Energy bounds for the spin-3/2 Heisenberg chain with bonds from the substitution A → AABB, B → A

An infinite chain has spins Sₙ of length 3/2 (ħ = 1). A bond of type A adds Sₙ·Sₙ₊₁ to H, and one of type B adds −2 Sₙ·Sₙ₊₁. The letters are those of the infinite word that A → AABB, B → A generates. Bound the ground-state energy per site, e.

Bounds are rounded outwards (lower ones down, upper ones up). Gaps come from the printed bounds.

The word begins AABBAABBAAAABBAABBAAAABB. The letter counts transform by [[2, 1], [2, 0]], with leading eigenvalue 1 + √3, so A and B have frequencies √3/3 and (3 − √3)/3. Counting longer words in the substituted ones gives theirs likewise. Share each term equally among the windows of three spins that hold it. H is the sum of the windows' operators, so e is at least the mean of their lowest levels.

bonds | frequency | operator | lowest level
AA | (−1 + √3)/2 | 0.5 S₁·S₂ + 0.5 S₂·S₃ | −3
AB | (3 − √3)/6 | 0.5 S₁·S₂ − S₂·S₃ | −3.8031
BA | (3 − √3)/6 | −S₁·S₂ + 0.5 S₂·S₃ | −3.8031
BB | (3 − √3)/6 | −S₁·S₂ − S₂·S₃ | −4.5

So e ≥ −3.6565.

On four spins equal shares give −3.6013. Shares may depend on the word, if they still add up along the chain. These optimized and rounded ones do better:

bonds | frequency | operator | lowest level
AAA | (−3 + 2√3)/3 | 0.25 S₁·S₂ + 0.5 S₂·S₃ + 0.25 S₃·S₄ | −3
AAB | (3 − √3)/6 | 0.25 S₁·S₂ + 0.75 S₂·S₃ − 2 S₃·S₄ | −7.3301
ABB | (3 − √3)/6 | 0 | 0
BAA | (3 − √3)/6 | −2 S₁·S₂ + 0.75 S₂·S₃ + 0.25 S₃·S₄ | −7.3301
BBA | (3 − √3)/6 | 0 | 0

So e ≥ −3.5622.

From above, cut the chain into blocks in symmetrized ground states, so that cut bonds average to zero. For example, open blocks have ground energies −3.750 for A, −4.500 for B, −9.181 for AAA, −10.222 for AAB and −11.980 for ABB. Optimized cuts give e ≤ −2.033 for blocks of up to 2 spins, −2.821 for 4, −2.994 for 6 and −3.133 for 8. With up to six, the main blocks are ABBAA (34% of the spins), ABBA (24%) and BBAA (24%). After 7 substitutions A and B become blocks of 1552 and 568 spins that tile the chain with the frequencies of A and B. On them, matrix-product states of bond dimension 16 have energies of at most −5393.08 and −1972.81, so the mean energy over the mean length gives e ≤ −3.474.

In the optimized lower bounds below, each window may pass to the next any operator on their common spins, which can beat the shares printed above. A gap is the distance to −3.474, as a fraction of |e| ≈ 3.474.

spins | words | equal shares | gap | optimized | gap | time
3 | 4 | −3.6565 | 5.3% | −3.6565 | 5.3% | 0.2 s
4 | 5 | −3.6013 | 3.7% | −3.556 | 2.4% | 0.6 s
5 | 7 | −3.568 | 2.7% | −3.515 | 1.2% | 3 s

Hence −3.515 ≤ e ≤ −3.474. The lower bound comes from the optimized windows of five spins in this table, by a separate certificate that is not printed.